A two-dimensional donor in a magnetic field and a parabolic dot, with a flux line: moment bounds

In effective atomic units H = ½(p + A)² + (9/32)r² − 1/r in the continuum plane, with A_φ = r + (1/3)/r and no spin. Enclose E, the lowest level that goes as e^(imφ) with m = −2 and vanishes at the origin.

Bounds are rounded outwards (lower ones down, upper ones up). Gaps and percentages come from the printed numbers.

The radial potential is (25/18)/r² − 1/r − 5/3 + 0.78125r². Without the charge, the lowest radial function is g = r^(5/3) exp(−0.625r²), at 5/3. Write E = 5/3 − b. Then b > 0, and dropping the r² term gives b ≤ 1744/507.

The true radial function ψ is positive, so μⱼ = ∫rʲgψ dr are moments of a positive measure. Testing the equation against rʲg gives (b + 1.25j)μⱼ₊₁ = μⱼ + ½j(j + 10/3)μⱼ₋₁. From μ₀ = 1,
  μ₁ = 1/b
  μ₂ = (μ₁ + (13/6)μ₀)/(b + 1.25) = (12 + 26b)/[3b(5 + 4b)]
  μ₃ = (μ₂ + (16/3)μ₁)/(b + 2.5) = (184 + 180b)/[3b(5 + 4b)(5 + 2b)]
  μ₄ = (μ₃ + (19/2)μ₂)/(b + 3.75) = (3016 + 6572b + 1976b²)/[3b(5 + 4b)(5 + 2b)(15 + 4b)]
  μ₅ = (μ₄ + (44/3)μ₃)/(b + 5) = (130488 + 170900b + 37608b²)/[9b(5 + 4b)(5 + 2b)(15 + 4b)(5 + b)]
  μ₆ = (μ₅ + (125/6)μ₄)/(b + 6.25) = (4291952 + 9652600b + 4263432b² + 494000b³)/[9b(5 + 4b)(5 + 2b)(15 + 4b)(5 + b)(25 + 4b)]

So every Hankel determinant of the moments is positive. Each is cleared of positive factors here, and solved within the interval left so far.
  μ₀μ₂ − μ₁²: −15 + 26b² > 0, so b ≥ 0.75955.
  μ₁μ₃ − μ₂²: 510 + 375b − 617b² − 338b³ > 0, so b ≤ 0.96134.
  3×3, from μ₀ to μ₄: 231750 − 268875b − 1641300b² − 507900b³ + 1725520b⁴ + 1304528b⁵ + 237952b⁶ > 0, so b ≥ 0.83054.
  3×3, from μ₁ to μ₅: 115321500 + 339061500b + 239020125b² − 250897425b³ − 510760360b⁴ − 314085476b⁵ − 81700744b⁶ − 7625280b⁷ > 0, so b ≤ 0.84173.

To illustrate, take b a little off the final result. At b = 0.83, μ₁ to μ₄ are 1.20482, 1.62091, 2.41640 and 3.88974, and the matrix from μ₀ has pivots 1.00, 0.169 and −0.0064. At b = 0.85, μ₁ to μ₅ are 1.17647, 1.59197, 2.34820, 3.79824 and 6.53650, and the matrix from μ₁ has pivots 1.18, 0.194 and −0.14. So both are excluded.

Exact root isolation continues this, with abs(b) taken at the last upper bound:
last moment | degree in b | b ≥ | b ≤ | gap/abs(b) | seconds
μ₂ | 2 | 0.7 | 3.5 | 3.3 | 0.001
μ₃ | 3 | 0.75 | 0.97 | 0.26 | 0.001
μ₄ | 6 | 0.83 | 0.97 | 0.17 | 0.002
μ₅ | 7 | 0.830 | 0.842 | 0.014 | 0.003
μ₆ | 12 | 0.8360 | 0.8418 | 0.0069 | 0.006
μ₇ | 14 | 0.83602 | 0.83676 | 8.8e-4 | 0.007
μ₈ | 20 | 0.83641 | 0.83676 | 4.2e-4 | 0.01
μ₉ | 22 | 0.836419 | 0.836471 | 6.2e-5 | 0.01
μ₁₀ | 30 | 0.836449 | 0.836471 | 2.6e-5 | 0.03
μ₁₁ | 33 | 0.8364492 | 0.8364528 | 4.3e-6 | 0.04
μ₁₂ | 42 | 0.8364513 | 0.8364528 | 1.8e-6 | 0.1
μ₁₃ | 45 | 0.83645136 | 0.83645162 | 3.1e-7 | 0.1
So 0.83021504 ≤ E ≤ 0.83021531. First-order theory gives b ≈ √1.25·Γ(13/6)/Γ(8/3) ≈ 0.8043, which understates the binding by 3.8%.